Weighted Anderson clusters for a spin-½ Heisenberg strip with three sites, one triangle and one square per cell

Each cell n ∈ ℤ has spins aₙ, bₙ and cₙ of length ½ (ħ = 1), and

H = Σₙ [aₙ·bₙ + bₙ·cₙ + aₙ·cₙ + cₙ·aₙ₊₁ + cₙ·aₙ₊₂].

Bound the ground-state energy per cell, e, by sharing each coupling among its copies in a finite cluster, equally and then optimally.

Gaps come from the printed, rounded bounds.

If the translates of K add up to H, then e is at least K's lowest level. All bounds are verified and rounded outwards. On the consecutive sites c₁, a₂, b₂, c₂, a₃ (written c₁…a₃), equal shares give

K = a₂·b₂ + b₂·c₂ + a₂·c₂ + (1/2) (c₁·a₂ + c₂·a₃) + c₁·a₃.

The sectors of K begin at −(2 + √21)/4 ≈ −1.646 for total spin ½ (5 multiplets), −0.604 for 3/2 (4) and 1.25 for 5/2 (1). So e ≥ −1.646.

On a₁…a₃, equal shares give

K = (1/2) (a₁·b₁ + a₂·b₂ + b₁·c₁ + b₂·c₂ + a₁·c₁ + a₂·c₂ + c₁·a₂ + c₂·a₃) + c₁·a₃.

The sectors of K begin at −(7 + √41)/8 ≈ −1.6754 for total spin ½ (14 multiplets), −1.328 for 3/2 (14), −0.458 for 5/2 (6) and 1.25 for 7/2 (1). So e ≥ −1.676.

The lowest multiplet has ⟨a₁·b₁⟩ = −0.75 and ⟨a₂·b₂⟩ = −0.03; ⟨b₁·c₁⟩ = 0.000 and ⟨b₂·c₂⟩ = −0.033; ⟨a₁·c₁⟩ = 0.00 and ⟨a₂·c₂⟩ = −0.60. To first order, moving part of a positive coupling to a copy with a higher mean raises the level, though the joint optimum need not follow this for every copy. Optimizing and rounding gives

K = 0.1 a₁·b₁ + 0.9 a₂·b₂ + 0.16 b₁·c₁ + 0.84 b₂·c₂ + 0.22 a₁·c₁ + 0.78 a₂·c₂ + 0.66 c₁·a₂ + 0.34 c₂·a₃ + c₁·a₃.

The sectors of K begin at −1.578 for total spin ½, −1.515 for 3/2, −0.486 for 5/2 and 1.25 for 7/2. So e ≥ −1.578. This cluster's −1.577 in the table below uses the shares before rounding.

Matrix-product states of bond dimension χ give e ≤ −1.168 (χ = 2), −1.280 (χ = 4), −1.319 (χ = 8), −1.327 (χ = 16) and −1.328 (χ = 32 to 48). For 12 of the 25 clusters tried, picked by their results, the table has the lower bound with equal shares, that level's total spin, and the bound with optimized shares. A gap is the distance to −1.328 as a fraction of |e| ≈ 1.328.

cluster | spins | states | equal shares | total spin | gap | optimized | gap | time
c₁…a₃ | 5 | 32 | −1.646 | ½ | 24% | −1.646 | 24% | 0.01 s
b₁…a₃ | 6 | 64 | −1.904 | 0 | 43% | −1.646 | 24% | 0.01 s
a₁…a₃ | 7 | 128 | −1.676 | ½ | 26% | −1.577 | 19% | 0.03 s
c₁…a₄ | 8 | 256 | −1.574 | 0 | 19% | −1.463 | 10% | 0.04 s
a₁…c₃ | 9 | 512 | −1.693 | ½ | 27% | −1.438 | 8.3% | 0.05 s
a₁…a₄ | 10 | 1024 | −1.585 | 0 | 19% | −1.414 | 6.5% | 0.1 s
b₁…b₄ | 10 | 1024 | −1.615 | 0 | 22% | −1.440 | 8.4% | 0.2 s
c₁…c₄ | 10 | 1024 | −1.585 | 0 | 19% | −1.414 | 6.5% | 0.1 s
c₁…a₅ | 11 | 2048 | −1.472 | ½ | 11% | −1.394 | 5.0% | 0.1 s
b₁…a₅ | 12 | 4096 | −1.531 | 0 | 15% | −1.394 | 5.0% | 0.7 s
a₁…a₅ | 13 | 8192 | −1.495 | ½ | 13% | −1.380 | 3.9% | 0.9 s
c₁…a₆ | 14 | 16384 | −1.432 | 0 | 7.8% | −1.369 | 3.1% | 3 s

So −1.369 ≤ e ≤ −1.328. The lower bound comes from the row c₁…a₆, by a separate certificate that is not printed. Optimized, a₁…a₄ already beats the −1.432 of 14 spins with equal shares. The cluster b₁…b₄, which cuts a₁·b₁, a₁·c₁, c₀·a₂ on the left and b₄·c₄, a₄·c₄, c₃·a₅ on the right, leaves an optimized gap of 0.112, which is 1.3 times the 0.086 of a₁…a₄, which cuts c₀·a₁, c₋₁·a₁, c₀·a₂ on the left and a₄·b₄, a₄·c₄, c₃·a₅ on the right.

On c₁…a₆, the rounded shares below, listed from left to right, prove e ≥ −1.370. This cluster's −1.369 in the table above uses the shares before rounding. At the optimum, some state of the lowest level gives all copies of a term one mean. The means are uncertified.

term | copies' means at equal shares | new shares | common mean at the optimum | trial state
aₙ·bₙ | −0.37, −0.36, −0.25, −0.22 | 0.12, 0.3, 0.37, 0.21 | −0.263 | −0.200
bₙ·cₙ | −0.22, −0.25, −0.36, −0.37 | 0.21, 0.37, 0.3, 0.12 | −0.263 | −0.200
aₙ·cₙ | −0.09, −0.05, −0.05, −0.09 | 0.18, 0.32, 0.32, 0.18 | −0.116 | −0.214
cₙ·aₙ₊₁ | −0.41, −0.18, −0.16, −0.18, −0.41 | 0.02, 0.26, 0.44, 0.26, 0.02 | −0.293 | −0.448
cₙ·aₙ₊₂ | −0.47, −0.52, −0.52, −0.47 | 0.11, 0.39, 0.39, 0.11 | −0.433 | −0.266

Periodic rings have the uncertified energies per cell −1.3805 for 3 cells (below [−1.369, −1.328]), −1.3793 for 4 (below) and −1.3394 for 5 (inside).

With coupling J on cₙ·aₙ₊₂, the cluster a₁…a₃ has these rounded best shares. The upper bounds use χ ≤ 16.

J | equal-share bound | shares of aₙ·bₙ | bₙ·cₙ | aₙ·cₙ | cₙ·aₙ₊₁ | e ≥ | e ≤
0.25 | −1.343 | 0.3, 0.7 | 0.5, 0.5 | 0.5, 0.5 | 0.8, 0.2 | −1.251 | −1.217
0.5 | −1.420 | 0.4, 0.6 | 0.6, 0.4 | 0.6, 0.4 | 0.8, 0.2 | −1.309 | −1.238
1.5 | −1.997 | 0.05, 0.95 | 0.1, 0.9 | 0.15, 0.85 | 0.6, 0.4 | −1.930 | −1.563
2 | −2.343 | 0.04, 0.96 | 0.08, 0.92 | 0.12, 0.88 | 0.6, 0.4 | −2.292 | −1.851